Sobolev-type inequalities for a Coulomb-plus-linear potential in three dimensions

(a) A particle in three dimensions has H = −∇² + V with V = 2r − 6/r (ħ²/2m = 1). E₀ is its lowest energy. Bound E₀ from below by integrals over the classically allowed region.
(b) E₀ is its lowest energy with angular momentum ℓ = 1. The rest is as in (a).

Bounds are rounded outwards (lower ones down, upper ones up), and integrals are rounded up. Gaps and percentages come from the rounded numbers as printed.

(a) The ground state has no node, so work among radial states. Here ∇²ψ = ψ″ + 2ψ′/r, with weight r².

On the line, a well −v binds with energy at most κ², where κ^(2p − 1) = Cₚ∫vᵖ, C₁ = 1/2, C₂ = 3/16 and C₃ = 5/36 (Keller's sharp form of Sobolev's inequality). In the variable ln r, H ≥ μ says that the well r²(μ − V) binds with κ ≤ 1/2. V increases, so for μ = V(R) it is enough that Cₚ∫r^(2p − 1)(μ − V)ᵖ dr over (0, R) is at most (1/2)^(2p − 1).

With r = Rs, μ − V = a(1 − s) + b(1/s − 1), where a = 2R and b = 6/R. Let Iₚ = ∫r^(2p − 1)(μ − V)ᵖ over (0, R).

I₁ = R²(a/6 + b/2) = R³/3 + 3R. At R = 0.32, with each term rounded up, that is at most 0.011 + 0.96 = 0.971, within the allowed 1, so E₀ ≥ 2·0.32 − 6/0.32 = −1811/100 = −18.11.

I₂ = R⁴(a²/60 + ab/15 + b²/12) = R⁶/15 + 4R⁴/5 + 3R². At R = 0.45, with each term rounded up, that is at most 0.0006 + 0.0329 + 0.6075 = 0.641, within the allowed 2/3, so E₀ ≥ 2·0.45 − 6/0.45 = −373/30 > −12.44.

I₃ = R⁶(a³/504 + 3a²b/280 + 3ab²/140 + b³/60) = R⁹/63 + 9R⁷/35 + 54R⁵/35 + 18R³/5. At R = 0.38, with each term rounded up, that is at most 0.0001 + 0.0003 + 0.0123 + 0.1976 = 0.2103, within the allowed 9/40, so E₀ ≥ 2·0.38 − 6/0.38 = −7139/475 > −15.03.

Upper bound. The mean energy of any trial state is at least E₀. The state ψ = e^(−ar) has ⟨rⁿ⁺¹⟩/⟨rⁿ⟩ = (n + 3)/(2a), and kinetic energy a². So ⟨H⟩ = a² + 3/a − 6a, which has a minimum near a = 3.15, and a = 3 gives E₀ ≤ 9 + 1 − 18 = −8.

So −12.44 ≤ E₀ ≤ −8.00, a gap of 45% of the kinetic energy (9.91). Numerically (uncertified) E₀ ≈ −8.032. On the same scale the lower bounds −18.11, −12.44 and −15.03 miss it by 102%, 44% and 71%, and the upper by 0.32%.

(b) Writing ψ = rYf(r), with Y a spherical harmonic, makes f a radial function in 5 dimensions, with ∇²f = f″ + 4f′/r and weight r⁴.

In the variable ln r, H ≥ μ says that the well r²(μ − V) binds with κ ≤ 3/2. V increases, so for μ = V(R) it is enough that Cₚ∫r^(2p − 1)(μ − V)ᵖ dr over (0, R) is at most (3/2)^(2p − 1).

With r = Rs, μ − V = a(1 − s) + b(1/s − 1), where a = 2R and b = 6/R.

I₁ = R²(a/6 + b/2) = R³/3 + 3R. At R = 0.9, with each term rounded up, that is at most 0.243 + 2.7 = 2.943, within the allowed 3, so E₀ ≥ 2·0.9 − 6/0.9 = −73/15 > −4.867.

I₂ = R⁴(a²/60 + ab/15 + b²/12) = R⁶/15 + 4R⁴/5 + 3R². At R = 1.73, with each term rounded up, that is at most 1.79 + 7.17 + 8.98 = 17.94, within the allowed 18, so E₀ ≥ 2·1.73 − 6/1.73 = −71/8650 > −0.009.

I₃ = R⁶(a³/504 + 3a²b/280 + 3ab²/140 + b³/60) = R⁹/63 + 9R⁷/35 + 54R⁵/35 + 18R³/5. At R = 1.7, with each term rounded up, that is at most 1.89 + 10.56 + 21.91 + 17.69 = 52.05, within the allowed 2187/40, so E₀ ≥ 2·1.7 − 6/1.7 = −11/85 > −0.130.

Upper bound. The state f = e^(−ar) has ⟨rⁿ⁺¹⟩/⟨rⁿ⟩ = (n + 5)/(2a), and kinetic energy a². So ⟨H⟩ = a² + 5/a − 3a, which has a minimum near a = 2.08, and a = 2 gives E₀ ≤ 4 + 5/2 − 6 = 1/2 = 0.5.

A more flexible state does better. Take f = (1 + 2r)φ with φ = e^(−8r/3), so that f′/φ = −16r/3 − 2/3. Averaging over the normalized φ², ⟨rⁿ⁺¹⟩/⟨rⁿ⟩ = 3(n + 5)/16, so ⟨1/r⟩ = 4/3, ⟨r⟩ = 15/16, ⟨r²⟩ = 135/128 and ⟨r³⟩ = 2835/2048. Then
  norm = ⟨4r² + 4r + 1⟩ = 135/32 + 15/4 + 1 = 287/32
  kinetic = ⟨256r²/9 + 64r/9 + 4/9⟩ = 30 + 20/3 + 4/9 = 334/9
  potential = ⟨8r³ + 8r² − 22r − 24 − 6/r⟩ = 2835/256 + 135/16 − 165/8 − 24 − 8 = −8477/256
and E₀ ≤ (334/9 − 8477/256)/(287/32) = 9211/20664 < 0.446.

So −0.009 ≤ E₀ ≤ 0.446, a gap of 11% of the kinetic energy (4.25). Numerically (uncertified) E₀ ≈ 0.4401. On the same scale the lower bounds −4.867, −0.009 and −0.130 miss it by 125%, 11% and 13%, and the upper bounds 0.500 and 0.446 by 1.4% and 0.14%.